Energy bounds for the spin-½ Heisenberg chain with Thue–Morse bonds

An infinite chain has spins Sₙ of length ½ (ħ = 1). A bond of type A adds Sₙ·Sₙ₊₁ to H, and one of type B adds −2 Sₙ·Sₙ₊₁. The letters are those of the infinite word that A → AB, B → BA generates. Bound the ground-state energy per site, e.

Bounds are rounded outwards (lower ones down, upper ones up). Gaps come from the printed bounds.

The word begins ABBABAABBAABABBABAABABBA. The letter counts transform by [[1, 1], [1, 1]], with leading eigenvalue 2, so A and B have frequencies 1/2 and 1/2. Counting longer words in the substituted ones gives theirs likewise. Share each term equally among the windows of three spins that hold it. H is the sum of the windows' operators, so e is at least the mean of their lowest levels.

bonds | frequency | operator | lowest level
AA | 1/6 | 0.5 S₁·S₂ + 0.5 S₂·S₃ | −0.5
AB | 1/3 | 0.5 S₁·S₂ − S₂·S₃ | (1 − 2√7)/8 ≈ −0.5364
BA | 1/3 | −S₁·S₂ + 0.5 S₂·S₃ | (1 − 2√7)/8 ≈ −0.5364
BB | 1/6 | −S₁·S₂ − S₂·S₃ | −0.5

So e ≥ −0.5243.

On four spins equal shares give −0.5127. Shares may depend on the word, if they still add up along the chain. These optimized and rounded ones do better:

bonds | frequency | operator | lowest level
AAB | 1/6 | 0.4 S₁·S₂ + 0.6 S₂·S₃ − S₃·S₄ | −0.7074
ABA | 1/6 | 0 | 0
ABB | 1/6 | −0.7 S₂·S₃ − 0.3 S₃·S₄ | −0.25
BAA | 1/6 | −S₁·S₂ + 0.6 S₂·S₃ + 0.4 S₃·S₄ | −0.7074
BAB | 1/6 | −S₁·S₂ + S₂·S₃ − S₃·S₄ | (1 − 2√7)/4 ≈ −1.0729
BBA | 1/6 | −0.3 S₁·S₂ − 0.7 S₂·S₃ | −0.25

So e ≥ −0.4980.

On five spins equal shares give −0.4994. These optimized and rounded ones do better:

bonds | frequency | operator | lowest level
AABA | 1/12 | 0.2 S₁·S₂ + 0.2 S₂·S₃ − 0.3 S₃·S₄ + 0.1 S₄·S₅ | −0.3200
AABB | 1/12 | 0.2 S₁·S₂ + 0.3 S₂·S₃ − S₃·S₄ − 0.3 S₄·S₅ | −0.5434
ABAA | 1/12 | 0.1 S₁·S₂ − 0.3 S₂·S₃ + 0.2 S₃·S₄ + 0.2 S₄·S₅ | −0.3200
ABAB | 1/12 | 0.1 S₁·S₂ − 0.5 S₂·S₃ + 0.4 S₃·S₄ − 0.5 S₄·S₅ | −0.5094
ABBA | 1/6 | 0 | 0
BAAB | 1/6 | −0.7 S₁·S₂ + 0.5 S₂·S₃ + 0.5 S₃·S₄ − 0.7 S₄·S₅ | −(5 + √701)/40 ≈ −0.7869
BABA | 1/12 | −0.5 S₁·S₂ + 0.4 S₂·S₃ − 0.5 S₃·S₄ + 0.1 S₄·S₅ | −0.5094
BABB | 1/12 | −0.5 S₁·S₂ + 0.5 S₂·S₃ − 1.2 S₃·S₄ − 0.3 S₄·S₅ | −0.7552
BBAA | 1/12 | −0.3 S₁·S₂ − S₂·S₃ + 0.3 S₃·S₄ + 0.2 S₄·S₅ | −0.5434
BBAB | 1/12 | −0.3 S₁·S₂ − 1.2 S₂·S₃ + 0.5 S₃·S₄ − 0.5 S₄·S₅ | −0.7552

So e ≥ −0.4859.

From above, cut the chain into blocks in symmetrized ground states, so that cut bonds average to zero. For example, open blocks have ground energies −0.750 for A, −0.500 for B, −1.432 for AAB, −1.732 for ABA, −1.545 for ABB and −1.541 for BAB. Optimized cuts give e ≤ −0.312 for blocks of up to 2 spins, −0.396 for 4, −0.422 for 6, −0.430 for 8, −0.440 for 10, −0.446 for 12 and −0.448 for 14. With up to six, the main blocks are BABBA (28% of the spins), ABBAB (22%) and BBABA (15%). After 10 substitutions A and B become blocks of 1024 and 1024 spins that tile the chain with the frequencies of A and B. On them, matrix-product states of bond dimension 16 have energies of at most −479.99 and −479.88, so the mean energy over the mean length gives e ≤ −0.4686.

In the optimized lower bounds below, each window may pass to the next any operator on their common spins, which can beat the shares printed above. A gap is the distance to −0.4686, as a fraction of |e| ≈ 0.4686.

spins | words | equal shares | gap | optimized | gap | time
3 | 4 | −0.5243 | 12% | −0.5243 | 12% | 0.1 s
4 | 6 | −0.5127 | 9.4% | −0.494 | 5.4% | 0.3 s
5 | 10 | −0.4994 | 6.6% | −0.482 | 2.9% | 0.7 s
6 | 12 | −0.496 | 5.8% | −0.4771 | 1.8% | 1 s
7 | 16 | −0.491 | 4.8% | −0.4751 | 1.4% | 2 s
8 | 20 | −0.489 | 4.4% | −0.4745 | 1.3% | 14 s

Hence −0.4745 ≤ e ≤ −0.4686. The lower bound comes from the optimized windows of eight spins in this table, by a separate certificate that is not printed.